Onsager's bound for 4 line charges in a round harmonic trap

4 classical line charges (or point vortices) move in a plane: 2 of kind A (charge q = 1, stiffness s = 1) and 2 of kind B (charge q = 1, stiffness s = 2). A pair at distance r has the energy −qq′ ln r, and the trap gives each particle qsρ²/2, where ρ is its distance from the centre. Enclose the lowest energy E₀.

Bounds are rounded outwards (lower ones down, upper ones up). Percentage gaps come from the printed bounds.

Onsager's idea is to smear each charge over a disc of radius a. By Newton's theorem that can only lower the repulsions, and it adds the self-energy q²(1/8 − ½ ln a). The result is a charged fluid, whose energy is convex in its density, so it can't lie below the fluid's equilibrium.

The fluid. A layer that encloses the charge y balances at ρ² = y/s, and adds (y/2)(1 − ln(y/s)) per unit charge, whose integral is y²(3/8 − ¼ ln(y/s)). Stiffer kinds lie inside, with empty gaps between them.
kind | y | ρ | energy
B | 0 to 2 | 0 to 1 | 1.500
A | 2 to 4 | 1.414 to 2 | −0.352
The total is 1.148.

Smearing also raises a particle's trap energy by (1/4)qsa². The two costs are least at a² = q/s, when the disc has the fluid's density, and then total q²(3/8 − ½ ln a). The table uses the unrounded a.
kind | a | cost each | cost in all
A | 1 | 0.375 | 0.750
B | 0.7071 | 0.54829 | 1.097
Subtracting 1.847 gives E₀ ≥ −0.699.

The best of 300 numerical descents gives −0.699 ≤ E₀ ≤ −0.233. Its particles lie at these ρ:
kind | fluid | crystal | 2a | median distance to the nearest particle of any kind
A | 1.41–2.00 | 2 at 1.48 | 2.00 | 1.61
B | 0.00–1.00 | 2 at 0.64 | 1.41 | 1.28

Overlapping discs account for 0.1% of the gap (uncertified, from unrounded values): 4 AB pairs within 1.71, the closest at 1.61 (under 0.1%) and 1 BB pair within 1.41, the closest at 1.28 (0.1%). The rest is the smeared crystal's energy above the fluid's. Relative to Σq² = 4, the gap is 12%. Other shapes, each at its best size, do no better:
smearing | lower bound | gap
hollow rings | −0.892 | 16%
Gaussian clouds | −0.776 | 14%
discs of one radius, 0.816 | −0.758 | 13%